Vibrational levels v = 0 to 7 of ⁴⁰Ca¹⁵N

The ²Π state of ⁴⁰Ca¹⁵N, not rotating and with electron spin ignored, is modelled in cm⁻¹ on the whole line by

H = −2.612 d²/dx² + V, V = 26390y² + 700y³ − 1800y⁴ + 1000y⁵ + 3200y⁶, y = 1 − e⁻ˣ < 1.

Here x = 1.3(r − 2.085) for a bond length r in Å, and the reduced mass 10.906 u gives the kinetic coefficient K = 2.612. V was fitted to B3LYP/def2-TZVPP energies from 1.81 to 2.52 Å (rms error 0.4 cm⁻¹ about its unrounded minimum) and made to keep a single well outside that range; the rounded numbers define H.

Enclose the eigenvalues E₀ < … < E₇. Could a single Morse curve have these 8 levels? All claims are about this model, not about experiment.

Bounds, including derived ones and any figure marked "at least", are rounded outwards (lower ones down, upper ones up). Unless stated otherwise, widths and differences come from the printed numbers.

A lower bound on E₇ from a trial function needs one on E₈ first. The Morse curve M = 25800(y + 0.005)² − 26 lies under V, since V − M ≈ 25.36 − 258y + 590y² + 700y³ − 1800y⁴ + 1000y⁵ + 3200y⁶ is never negative for y ≤ 1 (Sturm's theorem). Its levels, 521.7861(v + ½) − 2.612(v + ½)² − 26, are lower bounds by the min–max principle: E₀ ≥ 234.2, E₁ ≥ 750.8, E₂ ≥ 1262.1, E₃ ≥ 1768.2, E₄ ≥ 2269.1, E₅ ≥ 2764.8, E₆ ≥ 3255.2, E₇ ≥ 3740.4 and E₈ ≥ 4220.4.

As trial functions take φ_v = exp(−(99.84 − v)x − 100.2e⁻ˣ) L_v^(199.68 − 2v)(200.4e⁻ˣ), with L a Laguerre polynomial. They are the eigenfunctions of a Morse curve close to 26225(y + 0.0014)², and their mean energies ε and variances σ² are rational. Kato's inequalities, ε − σ²/(β − ε) ≤ E_v ≤ ε + σ²/(ε − α) for E_(v−1) ≤ α < ε < β ≤ E_(v+1), pass each level's best bound so far to its neighbour. Going down, the first step is 3786.2176 − 107.31/(4220.4 − 3786.2176) for E₇. Going up from E₀ ≤ 261.819, the first step is 781.3735 + 46.71/519.5545 for E₁.

v | ε | σ² | lower | upper
0 | 261.8187 | 20.41 | 261.779 | 261.819
1 | 781.3735 | 46.71 | 781.282 | 781.464
2 | 1295.4715 | 53.413 | 1295.366 | 1295.576
3 | 1804.1747 | 48.83 | 1804.077 | 1804.271
4 | 2307.5434 | 42.09 | 2307.458 | 2307.628
5 | 2805.6360 | 42.85 | 2805.549 | 2805.723
6 | 3298.5091 | 61.135 | 3298.383 | 3298.634
7 | 3786.2176 | 107.31 | 3785.970 | 3786.438

Lehmann's method uses all functions at once: if (H − λ)(H − 4220.4) is negative on a j-dimensional space, at least j levels lie between λ and 4220.4, and as at most 8 lie below that, E_(8−j) > λ. Take exp(−(92.84 + k)x − 100.2e⁻ˣ) for k = 0, …, N − 1, which span φ₀ to φ₇ at N = 8. With Ritz values from above, the widths for some of the levels, in parts per million of the fundamental (519.6 cm⁻¹), are as follows. The first row is the table above, and the others are taken before rounding. Only the first row's time includes optimizing the exponents.

functions | E₀ | E₁ | E₃ | E₅ | E₆ | E₇ | time
one each | 77 | 350 | 370 | 330 | 480 | 900 | 800 ms
N = 8 | <0.001 | 0.0019 | 1.4 | 40 | 100 | 400 | 10 ms
N = 12 | <0.001 | <0.001 | <0.001 | 0.0030 | 0.11 | 1.0 | 20 ms
N = 16 | <0.001 | <0.001 | <0.001 | <0.001 | <0.001 | <0.001 | 20 ms

For v = 2, 3 and 4, ε is provably below E_v (by up to 0.0092), so the mean alone would have been a false upper bound. The best of these enclosures for ⁴⁰Ca¹⁵N, rounded outwards, are:

v | E_v | E_v − 2E_(v−1) + E_(v−2)
0 | [261.78141, 261.78142] | –
1 | [781.35920, 781.35921] | –
2 | [1295.47312, 1295.47313] | [−5.46389, −5.46385]
3 | [1804.18391, 1804.18392] | [−5.40315, −5.40311]
4 | [2307.55071, 2307.55072] | [−5.34401, −5.34397]
5 | [2805.63105, 2805.63106] | [−5.28648, −5.28644]
6 | [3298.48076, 3298.48077] | [−5.23065, −5.23061]
7 | [3786.15394, 3786.15395] | [−5.17655, −5.17651]

A Morse spectrum has equal second differences, so these levels are not one. Extrapolating it from the lowest three gives 21E₂ − 35E₁ + 15E₀ for v = 7. That lies in [3784.08432, 3784.08503], and is too low by at least 2.0 cm⁻¹.

Gaps and ratios use the printed bounds unless stated. Intermediate decimals and uncertified values are each rounded from full precision.